A quantum dot of 19 unit cubes in two layers

Layer 1:
A B C ·
D E F G
H I J K

Layer 2:
· L M ·
N O P ·
Q R S ·

Layers are stacked along z, with x to the right and y up the page. Bound the lowest eigenvalue λ of the continuum −∇² in the union of A to S, with ψ = 0 on its surface. Which shared faces matter most to the lower bound?

Bounds are rounded outwards (lower ones down, upper ones up). Gaps and losses come from the printed bounds.

Enlarging the dot lowers λ, so the enclosing 4×3×2 box gives λ ≥ π²(1/16 + 1/9 + 1/4) ≥ 4.180. The ball of the same volume 19, with a radius just under 1.6554, lies lower too (Faber–Krahn), so λ ≥ π²/1.6554² ≥ 3.601. Along a wall-to-wall chord of length ℓ, the kinetic energy is at least π²/ℓ² per unit probability. Summed over the axis-parallel chords through a point, 1/ℓ² is 1/16 + 1/9 + 1/4 = 61/144 in D, E, F, H, I and J; 1/9 + 1/9 + 1/4 = 17/36 in B, C, O, P, R and S; 1/9 + 1/4 + 1/4 = 11/18 in L, M, N and Q; 1/9 + 1/9 + 1 = 11/9 in A; 1/16 + 1/4 + 1 = 21/16 in G and K. So λ ≥ 61π²/144 ≥ 4.180.

A plane section, which costs at least its own lowest level (certified separately), can replace two of the chords. Each cube then pays for its section and for the chord normal to it.

normal | sections and their lower bounds | a cheapest cube | λ ≥
x | BEILOR, CFJMPS 3.56; ADHNQ 4.69; GK 12.33 | E: 3.56 + π²/16 | 4.17
y | DEFGNOP, HIJKQRS 3.49; ABCLM 4.69 | D: 3.49 + π²/9 | 4.58
z | ABCDEFGHIJK 1.94; LMNOPQRS 2.72 | B: 1.94 + π²/4 | 4.40

The inscribed 2×3×2 box BCEFIJLMOPRS gives λ ≤ 11π²/18 ≤ 6.032. A better trial state mixes the normalized ground states of three boxes, each extended by zero: u₁ on BCEFIJLMOPRS (2×3×2, level 6.032), u₂ on DEFHIJNOPQRS (3×2×2, level 6.032) and u₃ on ABCDEFHIJ (3×3×1, level 12.07). Where they overlap, (∫uᵢuⱼ, ∫∇uᵢ·∇uⱼ) is (0.656, 3.06) for u₁u₂; (0.486, 2.27) for u₁u₃ and u₂u₃. These are rounded to the safe side, and ψ = 10u₁ + 10u₂ + u₃ has ∫ψ² ≥ 351.64 and ∫|∇ψ|² ≤ 1921.27, so λ ≤ 5.464.

Hersch's method gives each shared face its own number p, and adds p∫ψ² over that face to the energy on one side and −p∫ψ² on the other, which changes nothing in total. Each cube then separates into intervals with these Robin coefficients at their ends (∞ at walls), and λ is at least the lowest cube's level. The table gives each interval's two coefficients and its ground state, with rounded constants and coordinates measured within the cube, and adds up the exact levels, each rounded down.

cube | x ends: ground state | y | z | level ≥
A | (∞, −1.74): sinh(1.61x) | (−1.7, ∞): sinh(1.55(1−y)) | (∞, ∞): sin(πz) | −2.58 − 2.42 + 9.86 = 4.86
B | (1.74, 0.26): cos(1.19x − 0.97) | (−0.86, ∞): sin(0.639(1−y)) | (∞, 0.31): sin(1.75z) | 1.41 + 0.40 + 3.05 = 4.86
C | (−0.26, ∞): sin(1.39(1−x)) | (−0.84, ∞): sin(0.682(1−y)) | (∞, 0.01): sin(1.58z) | 1.91 + 0.46 + 2.48 = 4.85
D | (∞, −0.91): sin(0.515x) | (0.38, 1.7): cos(1.24y − 0.30) | (∞, 0.32): sin(1.75z) | 0.26 + 1.53 + 3.06 = 4.85
E | (0.91, 0.38): cos(1.06x − 0.71) | (0.48, 0.86): cos(1.09y − 0.42) | (∞, 0.05): sin(1.60z) | 1.11 + 1.17 + 2.56 = 4.84
F | (−0.38, 2.98): sin(0.876(1−x) + 0.29) | (0.52, 0.84): cos(1.10y − 0.44) | (∞, 0.22): sin(1.70z) | 0.76 + 1.20 + 2.88 = 4.84
G | (−2.98, ∞): sinh(2.96(1−x)) | (0.76, ∞): sin(1.94(1−y)) | (∞, ∞): sin(πz) | −8.79 + 3.77 + 9.86 = 4.84
H | (∞, −0.7): sin(0.921x) | (∞, −0.38): sin(1.28y) | (∞, −0.05): sin(1.54z) | 0.84 + 1.64 + 2.36 = 4.84
I | (0.7, 0.41): cos(1.00x − 0.61) | (∞, −0.48): sin(1.19y) | (∞, −0.01): sin(1.56z) | 0.99 + 1.40 + 2.44 = 4.83
J | (−0.41, 2.42): sin(0.774(1−x) + 0.31) | (∞, −0.52): sin(1.14y) | (∞, 0.26): sin(1.72z) | 0.59 + 1.30 + 2.96 = 4.85
K | (−2.42, ∞): sinh(2.38(1−x)) | (∞, −0.76): sin(0.828y) | (∞, ∞): sin(πz) | −5.66 + 0.68 + 9.86 = 4.88
L | (∞, 0.45): sin(1.81x) | (−1.08, ∞): sinh(0.494(1−y)) | (−0.31, ∞): sin(1.34(1−z)) | 3.29 − 0.25 + 1.80 = 4.84
M | (−0.45, ∞): sin(1.22(1−x)) | (−0.67, ∞): sin(0.963(1−y)) | (−0.01, ∞): sin(1.56(1−z)) | 1.47 + 0.92 + 2.44 = 4.83
N | (∞, −1.11): sinh(0.581x) | (0.53, ∞): sin(1.85(1−y)) | (−0.32, ∞): sin(1.34(1−z)) | −0.34 + 3.42 + 1.78 = 4.86
O | (1.11, 0.33): cos(1.09x − 0.79) | (0.46, 1.08): cos(1.14y − 0.38) | (−0.05, ∞): sin(1.54(1−z)) | 1.18 + 1.30 + 2.36 = 4.84
P | (−0.33, ∞): sin(1.33(1−x)) | (0.53, 0.67): cos(1.04y − 0.47) | (−0.22, ∞): sin(1.42(1−z)) | 1.76 + 1.08 + 2.00 = 4.84
Q | (∞, −0.64): sin(1.00x) | (∞, −0.53): sin(1.13y) | (0.05, ∞): sin(1.60(1−z)) | 1.00 + 1.28 + 2.56 = 4.84
R | (0.64, 0.37): cos(0.958x − 0.59) | (∞, −0.46): sin(1.21y) | (0.01, ∞): sin(1.58(1−z)) | 0.91 + 1.45 + 2.48 = 4.84
S | (−0.37, ∞): sin(1.29(1−x)) | (∞, −0.53): sin(1.13y) | (−0.26, ∞): sin(1.39(1−z)) | 1.66 + 1.28 + 1.91 = 4.85

Hence λ ≥ 4.83, set by I and M, which beats the planes' 4.58. Subdividing tightens this. Each row below uses the optimal p on its grid for the lower bound, and Rayleigh–Ritz with piecewise triquadratic functions for the upper one. Graded parts grow as 1:3:5 from both ends.

parts per side | numbers p | functions | lower | upper | gap/upper | time
1 | 33 | 73 | 4.85 | 5.08 | 4.5% | 20 ms
2 equal | 360 | 867 | 4.91 | 5.03 | 2.4% | 80 ms
4 equal | 3264 | 8263 | 4.961 | 5.015 | 1.1% | 1.6 s
4 graded | 3264 | 8263 | 4.974 | 5.011 | 0.74% | 1.6 s
6 graded | 11448 | 29483 | 4.989 | 5.009 | 0.40% | 16 s

The undivided cubes give 4.859 with optimal p. Here one face at a time is held at p = 0, a plain Neumann cut, and the others are re-optimized.

face | size of its best p | λ ≥ | loss
F–G | 2.98 | 4.722 | 0.137
N–O | 1.12 | 4.744 | 0.115
L–O | 1.08 | 4.745 | 0.114
D–E | 0.91 | 4.764 | 0.095
B–E | 0.86 | 4.768 | 0.091
C–F | 0.84 | 4.813 | 0.046
A–B | 1.74 | 4.814 | 0.045
A–D | 1.70 | 4.816 | 0.043
J–K | 2.43 | 4.820 | 0.039
E–I | 0.47 | 4.820 | 0.039
O–R | 0.47 | 4.822 | 0.037
E–F | 0.38 | 4.832 | 0.027
M–P | 0.67 | 4.834 | 0.025
F–J | 0.53 | 4.835 | 0.024

No other face costs more than the last row.